Closed-form bounds for an acyclic C₁₂H₁₄ non-Kekulé diradical in the Hubbard model

The molecule is C₁₂H₁₄, with the SMILES [CH2]C=CC(=C)C(=C)C(C=C)=C[CH2]. Its 12 carbons, numbered in that order, have one π orbital each, and the 11 bonds are 1–2–3–4–5, 6–7, 8–9–10, 11–12, 4–6, 6–8 and 8–11. The Hamiltonian is H = −t Σ hᵢⱼ + U Σ nᵢ↑nᵢ↓, where hᵢⱼ = Σσ (c†ᵢσ cⱼσ + h.c.) hops along a bond. Here t = 1 and U = 4, so energies are in units of t.

We bracket E₀, the lowest energy of this finite lattice model with 12 π electrons, from the bond graph and its spectrum. Working figures are rounded, while bounds come from interval arithmetic.

Bounds are rounded outwards (lower ones down, upper ones up), and working figures to the nearest. Gaps and percentages come from the printed bounds.

The graph is bipartite, with the six atoms 1, 3, 5, 6, 9 and 11 on one sublattice and six on the other, so by Lieb's theorem the ground state has spin 0. Its adjacency matrix A has two zero eigenvalues, and the others are ±x, where y = x² solves y⁵ − 11y⁴ + 42y³ − 69y² + 49y − 12 = 0. So x = 2.2216, 1.7321, 1.2399, 1 and 0.7261. Dropping the repulsion gives E₀ ≥ −2Σx ≥ −13.840.

At half filling the repulsion equals 2Σ(nᵢ − 1)². Give each atom all of its repulsion and half of each hop. Its d neighbours act as one orbital with hopping √d/2, so that star's lowest energy is 1 − √(1 + d). With five of degree 1, four of degree 2 and three of degree 3, E₀ ≥ −5×0.4143 − 4×0.7321 − 3×1.0000 = −7.9999.

Langer and Mattis's bound splits H − 12 by spin, into two copies of Tσ + Σsᵢ(nᵢσ − ½), where Tσ is one spin's hopping and sᵢ = 2nᵢ,−σ − 1 = ±1 is conserved. With s the diagonal matrix of those signs, each is at least −½tr√(A² + 1 − (As + sA)). Changing sign on one sublattice reverses only the last term, so by concavity it can be dropped:
E₀ ≥ 12 − tr√(A² + 1) ≈ 12 − 2(2.4363 + 2.0000 + 1.5929 + 1.4142 + 1.2358) − 2×1 = −7.3584, and the certified bound is E₀ ≥ −7.359.

For upper bounds, let the two spins fill the negative levels of −A with opposite staggered potentials ±Δ. At Δ = 1.6, with ω = √(x² + Δ²), each eigenvalue ±x contributes −x²/ω to the hopping energy and Δ/ω to the total staggered moment.

x | eigenvalues | ω | x²/ω | Δ/ω
2.2216 | 2 | 2.7378 | 1.8027 | 0.5844
1.7321 | 2 | 2.3580 | 1.2723 | 0.6785
1.2399 | 2 | 2.0242 | 0.7595 | 0.7904
1.0000 | 2 | 1.8868 | 0.5300 | 0.8480
0.7261 | 2 | 1.7570 | 0.3001 | 0.9106
0.0000 | 2 | 1.6000 | 0.0000 | 1.0000

The hopping energy is −9.3292, and the moment per atom is m = 0.80198. Each atom's double occupancy is (1 − mᵢ²)/4, and uneven moments only lower the total, so this spin-density wave's repulsion is at most 12(1 − m²) ≈ 4.2819, and E₀ ≤ −5.047. A self-consistent unrestricted determinant reaches −5.107, with |n↑ − n↓| = 0.88 (1, 5, 7), 0.87 (10, 12), 0.78 (3), 0.77 (9, 11), 0.76 (2), 0.69 (6, 8) and 0.68 (4) on the atoms in brackets.

A product of singlets puts the two-electron ground state on 2–3, 4–5, 6–8, 9–10 and 11–12 (2 − √8 = −0.8284 each), and leaves one electron on each of atoms 1 and 7. The other six bonds average to zero, so E₀ ≤ −4.142.

With the unrestricted determinant, −7.359 ≤ E₀ ≤ −5.107, a gap of 44% of that state's binding energy from separate atoms. Redoing the closed-form constructions at other U gives:

U | E₀ ≥ | ≤ spin-density wave | ≤ product of singlets | gap to the best of these
0.5 | −12.655 | −12.389 | −8.827 | 2.1%
1 | −11.599 | −10.965 | −7.807 | 5.8%
2 | −9.833 | −8.335 | −6.180 | 18%
8 | −4.704 | −2.686 | −2.360 | 75%
16 | −2.622 | −1.366 | −1.231 | 92%